Raising a lower bound a few operators at a time: 6 electrons in 6 orbitals of the molecule C=COO with its O3–O4–H8 angle at 180°

The molecule C₂H₄O₂ (SMILES C=COO, with its heavy atoms numbered from the left), with its O3–O4–H8 angle set to 180°. Bond lengths in Å: C2–O3 1.36; O3–O4 1.43; O4–H8 0.97. We keep 6 electrons in 6 localized RHF/6-31G orbitals, and freeze the other 26. Filled in the mean field: 1 = σ(C2–O3), 2 = σ(O4–H8), 3 = σ(O3–O4). Empty: 4 = σ*(O3–O4), 5 = σ*(O4–H8), 6 = σ*(C2–O3).

Let a_p and b_p remove an up and a down electron from orbital p, and E_pq = a_p†a_q + b_p†b_q. Then H = Σ h_pq E_pq + ½ Σ (pq|rs) (E_pq E_rs − δ_qr E_ps) is defined by these rounded integrals, with h_pq = h_qp and (pq|rs) = (qp|rs) = (rs|pq). Any others are set to zero. That can drop small repulsion integrals. With that and the rounding, this H is only a model of the active space. Energies are in millihartree.
h11 = −3452, h22 = −3640, h33 = −3403, h44 = −2844, h55 = −1920, h66 = −1960, h12 = −55, h13 = −224, h14 = −103, h15 = 6, h16 = 363, h23 = −258, h24 = 105, h25 = −314, h26 = −10, h34 = 49, h35 = 288, h36 = −18, h45 = 45, h46 = 81, h56 = 8
(11|11) = 860, (11|22) = 285, (11|33) = 461, (11|44) = 577, (11|55) = 227, (11|66) = 711, (22|22) = 766, (22|33) = 569, (22|44) = 514, (22|55) = 628, (22|66) = 258, (33|33) = 645, (33|44) = 660, (33|55) = 457, (33|66) = 393, (44|44) = 763, (44|55) = 383, (44|66) = 487, (55|55) = 680, (55|66) = 209, (66|66) = 675
(13|13) = 26, (14|14) = 37, (16|16) = 177, (23|23) = 98, (24|24) = 46, (25|25) = 111, (34|34) = 205, (35|35) = 67, (36|36) = 14, (45|45) = 23, (46|46) = 23
(11|12) = −9, (11|13) = 8, (11|14) = 6, (11|15) = 11, (11|16) = −114, (11|23) = 68, (11|25) = 14, (11|34) = 159, (11|35) = −59, (11|36) = −23, (11|45) = −13, (11|46) = 14, (22|12) = 9, (22|13) = 18, (22|14) = 19, (22|15) = −6, (22|16) = −33, (22|23) = −56, (22|24) = −8, (22|25) = 131, (22|26) = −6, (22|34) = −177, (22|35) = −50, (22|36) = 20, (22|45) = 69, (22|46) = −15, (33|12) = 7, (33|13) = 38, (33|14) = 31, (33|15) = −6, (33|16) = −96, (33|23) = 62, (33|24) = −40, (33|25) = 56, (33|34) = −38, (33|35) = −78, (33|36) = 12, (33|45) = 42, (33|46) = −8, (44|13) = 33, (44|14) = 23, (44|16) = −149, (44|23) = 94, (44|24) = −42, (44|25) = 68, (44|26) = 6, (44|34) = 43, (44|35) = −102, (44|36) = 12, (44|45) = 35, (44|46) = 7, (44|56) = −7, (55|12) = 8, (55|13) = 9, (55|14) = 13, (55|15) = −8, (55|16) = −22, (55|23) = −105, (55|24) = 25, (55|25) = 23, (55|26) = −9, (55|34) = −132, (55|35) = 39, (55|36) = 17, (55|45) = 38, (55|46) = −10, (66|12) = −9, (66|15) = 10, (66|16) = −22, (66|23) = 53, (66|25) = 13, (66|34) = 123, (66|35) = −47, (66|36) = −23, (66|45) = −10, (66|46) = 16
(13|14) = 29, (13|16) = −18, (13|23) = 11, (13|35) = −7, (13|36) = −9, (13|46) = −19, (14|23) = 6, (14|36) = −15, (14|46) = −26, (16|23) = −19, (16|26) = −6, (16|34) = −68, (16|35) = 15, (16|36) = −14, (16|45) = 6, (16|46) = −8, (16|56) = 6, (23|24) = −54, (23|26) = 7, (23|34) = 17, (23|35) = −41, (24|34) = 40, (24|35) = 17, (24|45) = −7, (25|34) = −45, (25|35) = −65, (25|45) = 36, (34|35) = 12, (34|36) = −8, (34|45) = −47, (34|46) = 16, (35|45) = −26, (36|46) = 13

E₀ is the lowest energy of this finite-basis H for 6 electrons with total spin 0. ⟨H⟩ is linear in the moments γ_pq = ⟨E_pq⟩ and Γ(pq|rs) = ⟨E_pq E_rs⟩ − δ_qr γ_ps, the spin-free one- and two-electron reduced density matrices (RDMs). As H is real, we can take the state to be real, with γ_pq = γ_qp and Γ(pq|rs) = Γ(rs|pq) = Γ(qp|sr). Minimizing ⟨H⟩ over all values of the moments that meet a chosen set of necessary conditions is a semidefinite program, and gives a lower bound (the variational 2-RDM method, or bootstrap).

Our operators are the excitations E_pq, the triplet excitations M_pq = √6 b_p†a_q, the singlet pairs S_pq = b_q a_p + b_p a_q, the triplet pairs T_pq = √6 a_q a_p, the hole pairs S† and T†, and c_p = √2 a_p and c†. The square roots only clear fractions. Averaging a state over all directions of its spin leaves γ and Γ unchanged, so we always do so, for trial states too. Then γ and Γ determine the averages of our operators' products. Normal ordering gives
⟨E_pq†E_rs⟩ = δ_pr γ_qs + Γ(qp|rs)
⟨M_pq†M_rs⟩ = 3δ_pr γ_qs − Γ(qp|rs) − 2Γ(qs|rp)
⟨S_pq†S_rs⟩ = Γ(pr|qs) + Γ(ps|qr)
⟨T_pq†T_rs⟩ = Γ(pr|qs) − Γ(ps|qr)
For holes, add 2δ_pq w_rs + 2δ_rs w_pq − δ_ps w_rq − δ_rq w_ps to each Γ(pq|rs), where w = δ − γ.

The N-representability conditions that we impose are:
- Sum rules, two for the number of electrons and one for the total spin: Σ γ_pp = 6, Σ_r Γ(pq|rr) = 5γ_pq and Σ_r Γ(pr|rq) = −γ_pq.
- Box bounds: 0 ≤ γ_pp ≤ 2, 0 ≤ Γ(pp|qq) ≤ 4, and any other γ is within ±1 and Γ within ±2.
- ⟨A†A⟩ ≥ 0 for each single operator A above.
- The square O†O has ⟨O†O⟩ ≥ 0 for every real combination O of the operators in a chosen basis, so that their moment matrix ⟨A†B⟩ is positive semidefinite. It has a block for each type of operator, and the constant 1 counts as type E. Complete blocks give the P (S, T), Q (S†, T†) and G (E, M) conditions.

This H is small enough to diagonalize, so we do that first. To make a trial state, we take the main kets of the exact lowest state, and optimize and round their amplitudes. This trial state, which we don't normalize, gives an upper bound. In its kets, pq creates the singlet pair a_p†b_q† + a_q†b_p†, and pp creates a_p†b_p†.
ψ = 200|11 22 33⟩ − 26|11 22 44⟩ − 14|22 33 66⟩ − 9|11 33 55⟩ − 7|11 22 55⟩ − 7|11 23 55⟩ + 5|11 25 34⟩ + 5|16 22 34⟩ + 3|11 22 34⟩ + 3|11 22 45⟩ + 3|11 23 44⟩ − 3|11 33 44⟩ − 3|22 33 44⟩ + 2|11 23 45⟩ + 2|11 26 33⟩ + 2|11 44 55⟩ − 2|13 22 44⟩ − 2|13 22 66⟩ + 2|14 22 36⟩ + 2|22 44 66⟩ + |11 22 46⟩ + |16 22 33⟩ − |16 22 35⟩ − |16 22 44⟩
Its energy is U ≈ −13770.553, and its correlation energy, counted from its first ket, is 64. The orbitals hold 1.99, 1.99, 1.96, 0.04, 0.01 and 0.01 electrons. By the gap we mean U minus the lower bound, and by a gain or loss a rise or fall of the lower bound. We also solve with complete blocks beforehand, and use that bound and E₀ to judge our progress and decide when to stop.

We start from 61 operators, and add 13 by a quick search that, after each solve, takes the candidate with the highest estimated gain per operator. That gives this basis:
Complete blocks: c, c†
Block E: all but E12, E15, E23, E24, E31, E36, E41, E42, E45, E51, E53, E54, E56, E62, E63, E64 and E65
Block M: M11, M15, M16, M22, M24, M25, M33, M34, M36, M43, M44, M52, M54, M55, M61, M66
Block S: S11, S16, S22, S23, S25, S33, S34, S35, S44, S55, S66
Block S†: S11†, S16†, S22†, S25†, S33†, S34†, S44†, S55†, S66†
Block T: T16, T25, T34
Block T†: T16†, T25†, T34†
The bound is then −14334.

At each step we look for single operators or small groups that would rule out the current minimizer, and shortlist them, mainly by cheap estimates that use ψ. We try each candidate by solving again, and keep the one that raises the bound most per operator. Those that we show or work through are picked afterwards: the winner, and a sample that favours large gains and violations. Choices are made before rounding, and ties or very near ties are broken arbitrarily. Gains, losses and computed bounds follow from the rounded gaps, so a very small gain or loss shows as zero. Moments, matrix entries, weights and other diagnostics are each rounded from unrounded values, so they can disagree in the last digits, or show as zero when small. Numbers are computed in floating point unless they are called proved. Proved bounds are rounded outwards, and the windows between them come from the printed numbers, as do percentages. By the minimizer we mean the optimal moments, taken near their analytic centre if they aren't unique.

The dual solution is a certificate: it writes ⟨H⟩ as the bound plus nonnegative terms, such as weighted squares. A term's slack is its value in ψ, so the slacks add up to the gap and show where the bound, or ψ, falls short. In a tight certificate, an operator's square can therefore have a large weight only if the operator nearly annihilates ψ. A certificate's split into squares isn't unique, so squares that we quote in different places can come from different splits.

Step 1. The gap is 563. We try 29 candidates.
Terms with most slack, taking at most one from each block: the square of S23 − 0.94 S35 − 0.83 S34 + 0.74 S44 + … with weight 33 has 76; the square of E11 + 0.93 E66 + 0.79 E44 − 3.37 + … with weight 264 has 70.
The off-diagonal moments that lower the minimizer's energy most, relative to ψ, are Γ(34|45) = 2 (0.00 in ψ; coefficient −94 in ⟨H⟩, counting every term with this moment), γ23 = 0.36 (0.00 in ψ; coefficient −516 in ⟨H⟩), Γ(22|45) = −1.23 (−0.01 in ψ; coefficient 138 in ⟨H⟩) and γ13 = 0.37 (0.00 in ψ; coefficient −448 in ⟨H⟩).
As a check, we then solve for each operator not yet in block E, with these gains: E12 → 12; E15 → 70; E23 → 139; E24 → 107; E31 → 90; E36 → 36; E41 → 27; E42 → 29; E45 → 235; E51 → 54; E53 → 8; E54 → 245; E56 → 82; E62 → 1; E63 → 26; E64 → 24; E65 → 64.
And for each not yet in block M: M12 → 64; M13 → 38; M14 → 40; M21 → 74; M23 → 67; M26 → 4; M31 → 26; M32 → 81; M35 → 80; M41 → 3; M42 → 4; M45 → 157; M46 → 12; M51 → 0; M53 → 55; M56 → 48; M62 → 0; M63 → 3; M64 → 48; M65 → 27.
The best of these is also the best of our candidates. We keep E54, which moves an electron from σ*(O3–O4) to σ*(O4–H8). Since E54 takes an electron from the nearly empty σ*(O3–O4), it nearly annihilates ψ, and its square averages to only 0.038 there. The new certificate has E54 in the square of E11 + 0.97 E66 − 0.43 E54 + 0.32 E34 − 3.21 + …, with weight 259, and its cross terms with E54 supply −71 of the coefficient −94 of Γ(34|45) in ⟨H⟩.

Step 2. The gap is 318. We try 29 candidates, and show 9.
Slack in each block or other part of the certificate, leaving out any that rounds to zero: box bounds 160, single operators 2, E 82, M 24, S 26, S† 6, c 6, c† 12.
Terms with most slack: the square of E11 + 0.92 E66 + 0.71 E44 − 3.26 + … with weight 177 has 39; 19(2 + Γ(15|66)) has 38.
(a) The minimizer has Γ(13|32) = −2 (0.00 in ψ; coefficient 22 in ⟨H⟩), γ11 = 1.90, γ33 = 1.70, Γ(11|22) = 3.71, Γ(12|21) = −1.83, Γ(12|33) = −0.13 and Γ(33|33) = 1.60. For O = M21 − M33,
⟨O†O⟩ = [3γ11 − 2Γ(11|22) − Γ(12|21)] + [3γ33 − 3Γ(33|33)] + 2[Γ(12|33) + 2Γ(13|32)] = 0.11 + 0.30 − 8.26 = −7.85, against 0.05 in ψ.
Adding M21 would constrain Γ(13|32), Γ(14|32) and Γ(14|42), whose box-bound terms have slack 24 + 24 + 20 = 68. It gains 75.
(b) The minimizer has Γ(14|42) = 2 (0.00 in ψ; coefficient 0 in ⟨H⟩), γ44 = 0.30, Γ(14|41) = −0.27 and Γ(24|42) = −0.24. For O = E14 − E24,
⟨O†O⟩ = [γ44 + Γ(14|41)] + [γ44 + Γ(24|42)] − 2Γ(14|42) = 0.03 + 0.06 − 4.00 = −3.91, against less than 0.01 in ψ.
Adding E24 would constrain Γ(14|42), whose box-bound term has slack 20. It gains 100.
(c) The minimizer has Γ(14|32) = −2 (0.00 in ψ; coefficient 12 in ⟨H⟩) and Γ(23|32) = −1.70. For O = E14 + E23,
⟨O†O⟩ = [γ44 + Γ(14|41)] + [γ33 + Γ(23|32)] + 2Γ(14|32) = 0.03 + 0.00 − 4.00 = −3.97, against 0.01 in ψ.
Adding E23 would constrain Γ(13|32) and Γ(14|32), whose box-bound terms have slack 24 + 24 = 48. It gains 105.
Gains from other candidates: E15 → 45; E45 → 13; E56 → 88; M65 → 38; S23† → 45; T56 → 38.
We keep E23, which moves an electron from σ(O3–O4) to σ(O4–H8). Since E23 puts an electron into the nearly full σ(O4–H8), it nearly annihilates ψ, and its square averages to only 0.010 there. The new certificate has E23 in the square of E23 + 0.7 E33 + 0.32 E44 − 1.75 + …, with weight 165.

Step 3. The gap is 212.5. We try 27 candidates, and show 9.
Slack by part: box bounds 90, single operators 2, E 67, M 27, S 9, S† 5, c 6, c† 7.
Terms with most slack: 19(2 + Γ(15|66)) has 37; the square of E11 + 0.93 E66 + 0.84 E34 − 3.06 + … with weight 129 has 32; 14(2 − Γ(44|56)) has 28.
(a) The minimizer has Γ(16|56) = −2 (0.00 in ψ; coefficient 12 in ⟨H⟩), γ55 = 0.05, γ66 = 0.07, Γ(16|61) = 0.00 and Γ(56|65) = −0.03. For O = E16 + E65,
⟨O†O⟩ = [γ66 + Γ(16|61)] + [γ55 + Γ(56|65)] + 2Γ(16|56) = 0.07 + 0.02 − 4.00 = −3.91, against 0.03 in ψ.
Adding E65 would constrain Γ(44|56) and Γ(16|56), whose box-bound terms have slack 28 + 24 = 52. It gains 89.4.
(b) The minimizer has γ11 = 1.92, Γ(11|55) = 0.04, Γ(15|51) = −0.04 and Γ(66|66) = 0.04. For O = S15† + 0.6 S66†,
⟨O†O⟩ = [2 − γ11 − γ55 + Γ(11|55) + Γ(15|51)] + 0.36[4 − 4γ66 + 2Γ(66|66)] + 2.4Γ(16|56) = 0.03 + 1.37 − 4.80 = −3.40, against 1.4 in ψ.
Adding S15† would constrain Γ(16|56), whose box-bound term has slack 24. It gains 24.5.
(c) The minimizer has Γ(11|66) = 0.02 and Γ(55|66) = 0.04. For O = M56 − 0.6 M61,
⟨O†O⟩ = [3γ66 − 2Γ(55|66) − Γ(56|65)] + 0.36[3γ11 − 2Γ(11|66) − Γ(16|61)] + 3.6Γ(16|56) = 0.16 + 2.06 − 7.20 = −4.98, against 2.2 in ψ.
Adding M56 would constrain Γ(15|66), Γ(44|56) and Γ(16|56), whose box-bound terms have slack 37 + 28 + 24 = 89. It gains 55.9.
Gains from other candidates: E56 → 84.9; M45 → 19.5; M64 → 32.7; M65 → 41.8; S15 → 31.9; T56 → 37.6.
We keep E65, which moves an electron from σ*(O4–H8) to σ*(C2–O3). The new certificate has E65 in the square of E65 − 0.25 E35 − 0.21 E61 − 0.08 E44 + …, with weight 92, and its cross terms with E65 supply all of the coefficient −14 of Γ(44|56) in ⟨H⟩.

Step 4. The gap is 123.1. We try 29 candidates, and show 14.
Slack by part: single operators 1, E 67, M 27, S 11, S† 6, c 4, c† 7.
Terms with most slack: the square of E11 + 0.9 E66 + 0.9 E34 − 2.83 + … with weight 111 has 29; the square of M24 − 0.49 M16 − 0.43 M11 + 0.42 M25 + … with weight 68 has 15; the square of c1† + 0.57 c3† + 0.34 c2† − 0.1 c5† + … with weight 157 has 7.
(a) The minimizer has Γ(15|66) = −1.31 (0.00 in ψ; coefficient 20 in ⟨H⟩), γ66 = 0.06, Γ(11|66) = 0.02, Γ(16|61) = 0.00, Γ(16|65) = 0.64, Γ(55|66) = 0.01 and Γ(56|65) = 0.01. For O = M16 − M56,
⟨O†O⟩ = [3γ66 − 2Γ(11|66) − Γ(16|61)] + [3γ66 − 2Γ(55|66) − Γ(56|65)] + 2[2Γ(15|66) + Γ(16|65)] = 0.14 + 0.15 − 3.96 = −3.67, against 0.07 in ψ.
Adding M56 gains 16.4.
(b) The minimizer has Γ(24|55) = −0.95 (0.00 in ψ; coefficient 50 in ⟨H⟩), γ44 = 0.22, γ55 = 0.07, Γ(24|42) = −0.18 and Γ(55|55) = 0.05. For O = E24 + E55,
⟨O†O⟩ = [γ44 + Γ(24|42)] + [γ55 + Γ(55|55)] + 2Γ(24|55) = 0.04 + 0.12 − 1.90 = −1.74, against 0.03 in ψ.
Adding E24 gains 44.4.
(c) For O = T16 + T56,
⟨O†O⟩ = [Γ(11|66) − Γ(16|61)] + [Γ(55|66) − Γ(56|65)] + 2[Γ(15|66) − Γ(16|65)] = 0.02 + 0.00 − 3.90 = −3.88, against less than 0.01 in ψ.
Adding T56 gains 15.7.
Gains from other candidates: E15 → 24.7; E42 → 26.3; M23 → 26.4; M31 → 17.6; M32 → 26.3; S24 → 29.9; S56 → 15.3; S13†, S15† and S35† → 21.6; S24† → 31.4; T24 → 9.1; T45 → 7.6.
We keep E24, which moves an electron from σ*(O3–O4) to σ(O4–H8). The new certificate has E24 in the square of E24 − 0.56 E23 − 0.45 E44 + 0.26 E55 + …, with weight 97, and its cross terms with E24 supply all of the coefficient 50 of Γ(24|55) in ⟨H⟩.

Step 5. The gap is 78.7. We try 29 candidates, and show 9.
(a) The minimizer has Γ(13|35) = −0.35 (0.00 in ψ; coefficient −14 in ⟨H⟩), γ15 = −0.24 (0.00 in ψ; coefficient 12 in ⟨H⟩), γ11 = 1.94, γ55 = 0.05, Γ(13|31) = −1.84 and Γ(35|53) = −0.02. For O = E35 + 0.9 E31,
⟨O†O⟩ = [γ55 + Γ(35|53)] + 0.81[γ11 + Γ(13|31)] + 1.8[γ15 + Γ(13|35)] = 0.03 + 0.08 − 1.06 = −0.95, against 0.044 in ψ.
Adding E31 gains 32.2.
(b) The minimizer has Γ(15|66) = −1.18 (0.00 in ψ; coefficient 20 in ⟨H⟩), γ66 = 0.05, Γ(11|66) = 0.01, Γ(16|61) = 0.01, Γ(16|65) = 0.58, Γ(55|66) = 0.01 and Γ(56|65) = 0.01. For O = M16 − M56,
⟨O†O⟩ = [3γ66 − 2Γ(11|66) − Γ(16|61)] + [3γ66 − 2Γ(55|66) − Γ(56|65)] + 2[2Γ(15|66) + Γ(16|65)] = 0.12 + 0.12 − 3.56 = −3.32, against 0.07 in ψ.
Adding M56 gains 15.4.
(c) For O = E16 − E56,
⟨O†O⟩ = [γ66 + Γ(16|61)] + [γ66 + Γ(56|65)] − 2Γ(16|65) = 0.06 + 0.06 − 1.16 = −1.04, against 0.03 in ψ.
Adding E56 gains 17.6.
Gains from other candidates: E15 → 19.5; S56 → 14.5; S13† and S35† → 16.3; T36 → 2.1; T56 → 15.1; T36† → 2.0.
We keep E31, which moves an electron from σ(C2–O3) to σ(O3–O4).

In tables, O combines the new operators, and perhaps some already in the basis, so that its square has a negative average at the minimizer.

Step 6. The gap is 46.5. We try 27 candidates, and show 9.
Off the diagonal, the energy is lowered most by γ23 = 0.025 (0.001 in ψ; coefficient −516 in ⟨H⟩), Γ(16|16) = −0.20 (−0.14 in ψ; coefficient 177 in ⟨H⟩), Γ(11|34) = 0.018 (0.050 in ψ; coefficient 318 in ⟨H⟩) and γ13 = 0.024 (0.004 in ψ; coefficient −448 in ⟨H⟩).
The minimizer has Γ(45|56) = −0.17 (0.00 in ψ; coefficient 0 in ⟨H⟩) and Γ(15|53) = −0.17 (0.00 in ψ; coefficient 0 in ⟨H⟩). For A = M55, B = M13, C = M46 and D = M64,
⟨A†A⟩ = 3γ55 − 3Γ(55|55) = 0.01
⟨A†B⟩ = −Γ(13|55) − 2Γ(15|53) = 0.33, ⟨B†B⟩ = 3γ33 − 2Γ(11|33) − Γ(13|31) = 0.03
⟨A†C⟩ = −2Γ(45|56) − Γ(46|55) = 0.32, ⟨B†C⟩ = −Γ(13|64) − 2Γ(14|63) = −0.02, ⟨C†C⟩ = 3γ66 − 2Γ(44|66) − Γ(46|64) = 0.05
⟨A†D⟩ = −2Γ(45|56) − Γ(46|55) = 0.32, ⟨B†D⟩ = −Γ(13|46) − 2Γ(16|43) = 0.04, ⟨C†D⟩ = −3Γ(46|46) = −0.03, ⟨D†D⟩ = 3γ44 − 2Γ(44|66) − Γ(46|64) = 0.16
So O = A − 0.6B − 0.6C − 0.5D has ⟨O†O⟩ = −1.0, against 0.06 in ψ.
Adding M13, M46 and M64 gains 6.7, and separately they gain 1.8, 3.7 and 2.6.
Other candidates:
add | O | ⟨O†O⟩ | in ψ | gain
E53 | E24 + 0.2 E53 | −0.028 | 0.054 | 10.1
M23 | M23 − M66 | −0.43 | 0.024 | 2.6
M46 | M55 − 0.9 M46 | −0.53 | 0.033 | 3.7
M56 | M25 + M56 | −0.76 | 0.062 | 0.9
M64 | M55 − 0.8 M64 | −0.40 | 0.080 | 2.6
S14 | S14 − S66 | −0.33 | 0.056 | 1.2
T36 | T34 + 0.9 T36 | −0.25 | 0.036 | 2.2
T36† | T16† + 0.6 T36† | −0.15 | 0.039 | 1.1
We keep E53, which moves an electron from σ(O3–O4) to σ*(O4–H8).

Step 7. The gap is 36.4. We try 28 candidates.
Terms with most slack: the square of E11 + 0.88 E66 + 0.7 E34 − 2.9 + … with weight 293 has 6; the square of M36 + 0.59 M11 + 0.34 M66 + 0.19 M34 + … with weight 63 has 3.5; the square of c6 + 0.62 c4 + 0.07 c5 − 0.05 c2 + … with weight 93 has 2.8.
As a check, we then solve for each operator not yet in block M, with these gains: M12 → 0.6; M13 → 2.1; M14 → 1.0; M21 → 0.6; M23 → 2.9; M26 → 1.3; M31 → 2.0; M32 → 1.2; M35 → 1.2; M41 → 0.6; M42 → 0.8; M45 → 2.9; M46 → 3.7; M51 → 0.2; M53 → 1.2; M56 → 1.0; M62 → 0.8; M63 → 2.1; M64 → 2.6; M65 → 0.4.
And for each not yet in block S†: S12† → 0.9; S13† → 1.4; S14† → 0.3; S15† → 0.2; S23† → 0.6; S24† → 0.8; S26† → 0.7; S35† → 0.3; S36† → 0.9; S45† → 0.1; S46† → 0.4; S56† → 0.1.
And for each not yet in block T: T12 → 0.1; T13 → 0.0; T14 → 2.6; T15 → 0.0; T23 → 0.1; T24 → 0.2; T26 → 0.1; T35 → 1.6; T36 → 2.6; T45 → 0.0; T46 → 0.4; T56 → 0.8.
The best of these is also the best of our candidates. We keep M46, which moves an electron from σ*(C2–O3) to σ*(O3–O4) and flips its spin.

Step 8. The gap is 32.7. We try 26 candidates, and show 13.
(a) The minimizer has Γ(24|35) = −0.16 (−0.07 in ψ; coefficient 34 in ⟨H⟩). For A = E35, B = E42, C = E52 and D = E53,
⟨A†A⟩ = γ55 + Γ(35|53) = 0.0186
⟨A†B⟩ = Γ(24|35) = −0.158, ⟨B†B⟩ = γ22 + Γ(24|42) = 1.93
⟨A†C⟩ = Γ(25|35) = 0.109, ⟨B†C⟩ = Γ(24|52) = 0.01, ⟨C†C⟩ = γ22 + Γ(25|52) = 1.97
⟨A†D⟩ = Γ(35|35) = −0.089, ⟨B†D⟩ = Γ(24|53) = 0.01, ⟨C†D⟩ = γ23 + Γ(25|53) = 0.01, ⟨D†D⟩ = γ33 + Γ(35|53) = 1.93
So O = A + 0.1B − 0.06C + 0.05D has ⟨O†O⟩ = −0.0038, against 0.011 in ψ.
Adding E42 gains 3.7.
(b) The minimizer has Γ(15|53) = −0.20 (0.00 in ψ; coefficient 0 in ⟨H⟩), γ33 = 1.94, γ55 = 0.03, Γ(11|33) = 3.84, Γ(13|31) = −1.91, Γ(13|55) = 0.00 and Γ(55|55) = 0.02. For O = M13 − M55,
⟨O†O⟩ = [3γ33 − 2Γ(11|33) − Γ(13|31)] + [3γ55 − 3Γ(55|55)] + 2[Γ(13|55) + 2Γ(15|53)] = 0.05 + 0.03 − 0.80 = −0.72, against 0.038 in ψ.
Adding M13 gains 2.2.
(c) The minimizer has Γ(15|51) = −0.01 and Γ(35|53) = −0.01. For O = E15 + E35,
⟨O†O⟩ = [γ55 + Γ(15|51)] + [γ55 + Γ(35|53)] + 2Γ(15|53) = 0.02 + 0.02 − 0.40 = −0.36, against 0.008 in ψ.
Adding E15 gains 3.5.
Gains from other candidates: M26 → 1.0; M31 → 1.9; M56 → 1.1; S13 → 2.3; S13† → 1.5; T15 and T35 → 3.5; T35 → 1.6; T36 → 0.8; T24† → 2.1; T36† → 1.2.
We keep E42, which moves an electron from σ(O4–H8) to σ*(O3–O4).

Step 9. The gap is 28.98. We try 28 candidates, and show 11.
(a) The minimizer has Γ(15|53) = −0.18 (0.00 in ψ; coefficient 0 in ⟨H⟩), γ55 = 0.03, Γ(15|51) = −0.01 and Γ(35|53) = −0.01. For O = E15 + E35,
⟨O†O⟩ = [γ55 + Γ(15|51)] + [γ55 + Γ(35|53)] + 2Γ(15|53) = 0.02 + 0.02 − 0.36 = −0.32, against 0.008 in ψ.
Adding E15 gains 3.20.
(b) The minimizer has γ11 = 1.97, Γ(11|33) = 3.85, Γ(13|31) = −1.91, Γ(13|55) = 0.00 and Γ(55|55) = 0.02. For O = M55 − 0.8 M31,
⟨O†O⟩ = [3γ55 − 3Γ(55|55)] + 0.64[3γ11 − 2Γ(11|33) − Γ(13|31)] + 1.6[Γ(13|55) + 2Γ(15|53)] = 0.03 + 0.08 − 0.58 = −0.47, against 0.087 in ψ.
Adding M31 gains 1.89.
Gains from other candidates: E56 → 1.18; M13 → 2.12; M35 → 1.06; M56 → 1.00; S15† and S35† → 2.13; T15 and T35 → 3.90; T35 → 2.22; T36 → 0.74; T36† → 1.24.
We keep E15, which moves an electron from σ*(O4–H8) to σ(C2–O3).

Step 10. The gap is 25.78. We try 28 candidates, and show 11.
Terms with most slack: the square of E66 + 0.94 E11 + 0.76 E44 − 2.81 + … with weight 166 has 4.1; the square of M36 + 0.73 M11 + 0.46 M66 + 0.22 M33 + … with weight 58 has 2.7; the square of c2† + 0.55 c1† + 0.44 c3† + 0.06 c6† + … with weight 64 has 1.5.
(a) The minimizer has Γ(16|36) = 0.151 (0.02 in ψ; coefficient −28 in ⟨H⟩), Γ(11|11) = 1.97, Γ(11|13) = 0.00, Γ(11|33) = 3.86, Γ(13|31) = −1.92, Γ(16|16) = −0.18 and Γ(66|66) = 0.017. For O = S66 − 0.2 S13 + 0.1 S11,
⟨O†O⟩ = 2Γ(66|66) + 0.04[Γ(11|33) + Γ(13|31)] + 0.02Γ(11|11) − 0.8Γ(16|36) + 0.4Γ(16|16) − 0.08Γ(11|13) = 0.034 + 0.078 + 0.039 − 0.121 − 0.072 + 0.000 = −0.042, against 0.067 in ψ.
Adding S13 gains 2.11.
(b) The minimizer has Γ(26|63) = −0.082 (0.00 in ψ; coefficient 0 in ⟨H⟩), γ33 = 1.94, γ66 = 0.02, Γ(22|33) = 3.87, Γ(23|32) = −1.93 and Γ(23|66) = 0.00. For O = M23 − M66,
⟨O†O⟩ = [3γ33 − 2Γ(22|33) − Γ(23|32)] + [3γ66 − 3Γ(66|66)] + 2[Γ(23|66) + 2Γ(26|63)] = 0.01 + 0.01 − 0.33 = −0.31, against 0.024 in ψ.
Adding M23 gains 2.96.
(c) The minimizer has Γ(24|46) = −0.084 (0.00 in ψ; coefficient 0 in ⟨H⟩), γ44 = 0.056, Γ(24|42) = −0.04 and Γ(46|64) = −0.01. For O = E24 + 0.8 E64,
⟨O†O⟩ = [γ44 + Γ(24|42)] + 0.64[γ44 + Γ(46|64)] + 1.6Γ(24|46) = 0.016 + 0.029 − 0.134 = −0.089, against 0.029 in ψ.
Adding E64 gains 2.64.
Gains from other candidates: E56 → 0.62; M13 → 0.65; M26 → 1.96; M56 → 0.44; M62 → 1.03; T15, T24 and T46 → 1.22; T35 → 1.88; T12† → 0.41.
We keep M23, which moves an electron from σ(O3–O4) to σ(O4–H8) and flips its spin. The new certificate has M23 in the square of M44 + 0.78 M33 + 0.76 M23 + 0.19 M24 + …, with weight 63, and its cross terms with M23 supply 53 of the coefficient 98 of γ34 in ⟨H⟩.

Step 11. The gap is 22.82. We try 27 candidates, and show 10.
Slack by part: single operators 0.1, E 14.7, M 5.5, S 1.5, S† 0.7, T† 0.1, c 0.2.
Off the diagonal, the energy is lowered most by Γ(11|35) = 0.07 (0.00 in ψ; coefficient −118 in ⟨H⟩), Γ(22|35) = 0.07 (0.00 in ψ; coefficient −100 in ⟨H⟩) and Γ(16|16) = −0.17 (−0.14 in ψ; coefficient 177 in ⟨H⟩).
add | O | ⟨O†O⟩ | in ψ | gain
E51 | E24 − 0.6 E34 − 0.5 E16 − 0.1 E51 + 0.07 E53 + 0.05 E52 | −0.0092 | 0.028 | 0.43
E64 | E24 + 0.8 E64 | −0.086 | 0.029 | 2.77
M21 | M21 − 0.8 M16 + 0.1 M61 | −0.070 | 0.036 | 1.50
M26 | M11 + M26 | −0.46 | 0.007 | 1.55
M56 | M25 + M56 | −0.48 | 0.062 | 0.47
M64 | M16 + 0.5 M64 − 0.1 M61 | −0.046 | 0.035 | 0.83
S12 | S16 + 0.6 S66 − 0.2 S12 | −0.042 | 0.081 | 1.19
S13 | S66 + 0.1 S11 − 0.1 S13 | −0.037 | 0.016 | 2.09
S12† | S12† − S16† | −0.23 | 0.004 | 1.06
T35 | T34 + T35 | −0.042 | 0.019 | 0.77
We keep E64, which moves an electron from σ*(O3–O4) to σ*(C2–O3). The new certificate has E64 in the square of E11 + 0.85 E66 + 0.31 E64 − 1.79 + …, with weight 224.

Step 12. The gap is 20.05. We try 26 candidates, and show 10.
(a) The minimizer has γ26 = 0.09 (0.02 in ψ; coefficient −20 in ⟨H⟩), Γ(12|61) = 0.010 (−0.019 in ψ; coefficient 0 in ⟨H⟩), γ22 = 1.98, γ66 = 0.02, Γ(12|21) = −1.98 and Γ(16|61) = 0.00. For O = E12 − 0.9 E16,
⟨O†O⟩ = [γ22 + Γ(12|21)] + 0.81[γ66 + Γ(16|61)] − 1.8[γ26 + Γ(12|61)] = 0.000 + 0.016 − 0.180 = −0.164, against 0.023 in ψ.
Adding E12 gains 0.89.
(b) The minimizer has Γ(23|36) = −0.19 (−0.02 in ψ; coefficient 0 in ⟨H⟩), Γ(23|32) = −1.94 and Γ(36|63) = −0.02. For O = E36 + 0.8 E32,
⟨O†O⟩ = [γ66 + Γ(36|63)] + 0.64[γ22 + Γ(23|32)] + 1.6[γ26 + Γ(23|36)] = 0.000 + 0.026 − 0.160 = −0.134, against 0.029 in ψ.
Adding E36 gains 3.78.
Gains from other candidates: M21 → 1.13; M26 → 1.12; M31 → 0.46; M42 → 0.46; M62 → 0.95; S13 → 2.50; S12† → 0.78; T12† → 0.44.
We keep E36, which moves an electron from σ*(C2–O3) to σ(O3–O4).

Step 13. The gap is 16.27. We try 30 candidates, and show 9.
Slack by part: E 12.2, M 2.2, S 1.0, S† 0.6, T 0.1, T† 0.2.
Terms with most slack: the square of E66 + 0.94 E11 + 0.71 E44 − 2.97 + … with weight 145 has 3.0; the square of M24 + 0.9 M44 + 0.81 M25 + 0.61 M23 + … with weight 14 has 0.7.
(a) The minimizer has Γ(33|45) = −0.016 (0.000 in ψ; coefficient 84 in ⟨H⟩), Γ(34|53) = 0.014 (0.003 in ψ; coefficient 24 in ⟨H⟩), Γ(33|44) = 0.011, Γ(33|55) = 0.009, Γ(34|43) = 0.001 and Γ(35|53) = −0.003. For O = T34 + T35,
⟨O†O⟩ = [Γ(33|44) − Γ(34|43)] + [Γ(33|55) − Γ(35|53)] + 2[Γ(33|45) − Γ(34|53)] = 0.010 + 0.012 − 0.060 = −0.038, against 0.019 in ψ.
Adding T35 gains 0.73.
(b) The minimizer has Γ(14|44) = 0.020 (0.000 in ψ; coefficient 46 in ⟨H⟩), Γ(44|44) = 0.047 (0.035 in ψ), γ44 = 0.051, Γ(11|44) = 0.075 and Γ(14|41) = −0.04. For O = M44 + 0.8 M14,
⟨O†O⟩ = [3γ44 − 3Γ(44|44)] + 0.64[3γ44 − 2Γ(11|44) − Γ(14|41)] − 4.8Γ(14|44) = 0.012 + 0.028 − 0.096 = −0.056, against 0.016 in ψ.
Adding M14 gains 0.32.
Gains from other candidates: E41 → 0.43; M45 → 1.48; E45 → 1.48; E56 → 0.60; S24 → 0.48; S14† → 0.16; T13† and T14† → 0.18.
We keep M45, which moves an electron from σ*(O4–H8) to σ*(O3–O4) and flips its spin.

Step 14. The gap is 14.79. We try 29 candidates, and show 6.
Off the diagonal, the energy is lowered most by Γ(11|35) = 0.05 (0.00 in ψ; coefficient −118 in ⟨H⟩), Γ(22|35) = 0.05 (0.00 in ψ; coefficient −100 in ⟨H⟩) and Γ(33|35) = 0.027 (0.000 in ψ; coefficient −156 in ⟨H⟩).
add | O | ⟨O†O⟩ | in ψ | gain
E63 | E16 + 0.4 E34 − 0.3 E35 + 0.06 E61 − 0.06 E63 | −0.0064 | 0.0062 | 1.89
M21 | M11 + M21 + 0.5 M33 | −0.054 | 0.037 | 0.49
M35 | M35 − M46 | −0.16 | 0.051 | 0.31
M56 | M25 + M56 | −0.16 | 0.062 | 0.38
S13 | S66 + 0.1 S11 − 0.1 S13 | −0.016 | 0.016 | 0.78
S26† | S26† + 0.7 S16† + 0.04 S66† | −0.0082 | 0.013 | 0.15
We keep E63, which moves an electron from σ(O3–O4) to σ*(C2–O3).

Steps 15 to 22, showing only what we keep:
step | gap | add | O | ⟨O†O⟩ | in ψ | gain
15 | 12.90 | E45 | E45 + E46 | −0.035 | 0.025 | 1.46
16 | 11.44 | E62 | E16 + 0.08 E61 − 0.06 E62 − 0.05 E43 | −0.0051 | 0.0084 | 1.24
17 | 10.20 | E12 | E12 + E36 − 0.6 E34 − 0.1 E43 | −0.043 | 0.016 | 0.54
18 | 9.66 | M53 | M25 + 0.7 M24 − 0.06 M52 + 0.05 M53 − 0.04 M43 | −0.0090 | 0.0047 | 0.29
19 | 9.37 | M42 | M24 + M34 − 0.15 M43 − 0.05 M42 − 0.04 M52 | −0.011 | 0.015 | 0.33
20 | 9.04 | M35 | M35 − M46 | −0.072 | 0.051 | 0.41
21 | 8.63 | M62 | M22 − 0.7 M66 + 0.6 M15 − 0.6 M45 − 0.4 M54 + 0.03 M62 | −0.0054 | 0.024 | 0.25
22 | 8.38 | M63 | M16 + 0.15 M34 − 0.07 M61 + 0.03 M63 − 0.01 M42 | −0.0025 | 0.0034 | 0.26

Step 23. The gap is 8.12. We try 33 candidates, and show 4.
Slack by part: E 5.1, M 1.8, S 0.6, S† 0.4, T 0.2.
Terms with most slack: the square of E11 + 0.98 E66 − 0.32 E13 − 2.29 + … with weight 515 has 1.6; the square of M44 + 0.7 M33 + 0.5 M66 + 0.41 M11 + … with weight 127 has 0.5; the square of S44 − 0.36 S16 + 0.27 S34 + 0.27 S66 + … with weight 53 has 0.35.
Off the diagonal, the energy is lowered most by Γ(11|35) = 0.04 (0.00 in ψ; coefficient −118 in ⟨H⟩), Γ(14|33) = −0.07 (0.00 in ψ; coefficient 62 in ⟨H⟩) and Γ(11|34) = 0.038 (0.050 in ψ; coefficient 318 in ⟨H⟩).
Gains from some candidates: E56 → 0.12; M14 → 0.15; M56 → 0.06; T35 → 0.09.
A larger group can help where its members can't. So when progress is slow, we may also add many of a block's operators at once, and repeatedly drop those that the certificate needs least. Of the groups along the way that are small enough for one step (never over 14) and keep over 15% of the gain that the pruning starts with, we take the one that gains most per operator. Blocks that are hardly violated or lack fewer than four operators are left out. A dash means that the operators added gain too little to be worth pruning, or that pruning left no such group.
block | lowest eigenvalue if complete | missing operators | gain from all | group left by pruning | its gain | per operator
M | −0.19 | 12 | 1.09 | M14, M32, M41 | 0.44 | 0.15
S | −0.13 | 10 | 0.64 | S13, S14, S24, S46 | 0.39 | 0.10
S† | −0.022 | 12 | 0.86 | S13†, S23†, S24†, S35†, S36†, S46† | 0.57 | 0.10
T | −0.010 | 12 | 0.80 | T14, T24, T35 | 0.53 | 0.18
T† | −0.011 | 12 | 0.44 | T24†, T35† | 0.19 | 0.10
We keep T14, T24 and T35.

With 25 operators added, the bound is −13778.14 and the gap is 7.59. We stop here to keep the program small.

Gains from completing one block: E → 0.33; M → 0.96; S → 0.53; S† → 0.83; T → 0.27; T† → 0.45.
Completing every block, which gives all of P, Q and G, would leave a gap of 5.17. Adding the T1 and T2 conditions as well, ⟨O†O + OO†⟩ ≥ 0 for every cubic O, would leave 1.222.

To see which of the first 18 choices still matter, we take each out of the final basis in turn:
operators | gain when added | loss if removed now
E54 | 245 | 0.66
E23 | 105 | 29.3
E65 | 89.4 | 24.4
E24 | 44.4 | 3.43
E31 | 32.2 | 5.63
E53 | 10.1 | 5.19
M46 | 3.7 | 0.16
E42 | 3.7 | 2.60
E15 | 3.20 | 0.97
M23 | 2.96 | 0.50
E64 | 2.77 | 2.25
E36 | 3.78 | 1.47
M45 | 1.48 | 0.32
E63 | 1.89 | 0.69
E45 | 1.46 | 0.94
E62 | 1.24 | 0.36
E12 | 0.54 | 0.49
M53 | 0.29 | 0.74

The sum-of-squares certificate for the conditions that we chose, rounded to rational numbers and verified in exact arithmetic, proves E₀ ≥ −13778.15. These are some of its main squares:
weight | operator | slack
688 | E11 + 0.95 E66 + 0.44 E44 − 2.69 + … | 1.1
566 | E16 − 0.09 E44 + 0.08 E61 − 0.07 E34 + … | 0.5
311 | E25 − 0.59 E35 − 0.16 E34 + 0.1 E24 + … | 0.3
237 | E34 + 0.34 E24 + 0.2 E46 + 0.17 E13 + … | 0.6
167 | E23 + 0.84 E44 + 0.71 E33 − 1.42 + … | 0.6
70 | S44 + 0.19 S66 − 0.18 S16 + 0.13 S33 + … | 0.3
The sum E11 + E66 counts the electrons in σ(C2–O3) and σ*(C2–O3) together, and that number fluctuates much less than its parts: its variance is 0.0015 in ψ, against 0.022 for E11 alone.
To see why E16 and E61 go together, note that E16|22 33 66⟩ = E61|11 22 33⟩. These kets have amplitudes −14 and 200 in ψ, so they cancel in E16 + 0.07 E61. Its square averages to 0.0038 in ψ, against 0.013 for E16 alone.
The sum E33 + E44 counts the electrons in σ(O3–O4) and σ*(O3–O4) together, and that number fluctuates much less than its parts: its variance is 0.010 in ψ, against 0.074 for E44 alone.

With the trial state, we have proved −13778.15 ≤ E₀ ≤ −13770.55, a window of 7.60, or 12% of ψ's correlation energy. Our earlier diagonalization gave E₀ ≈ −13771.73, so the lower bound is off by 6.42 and the upper by 1.18.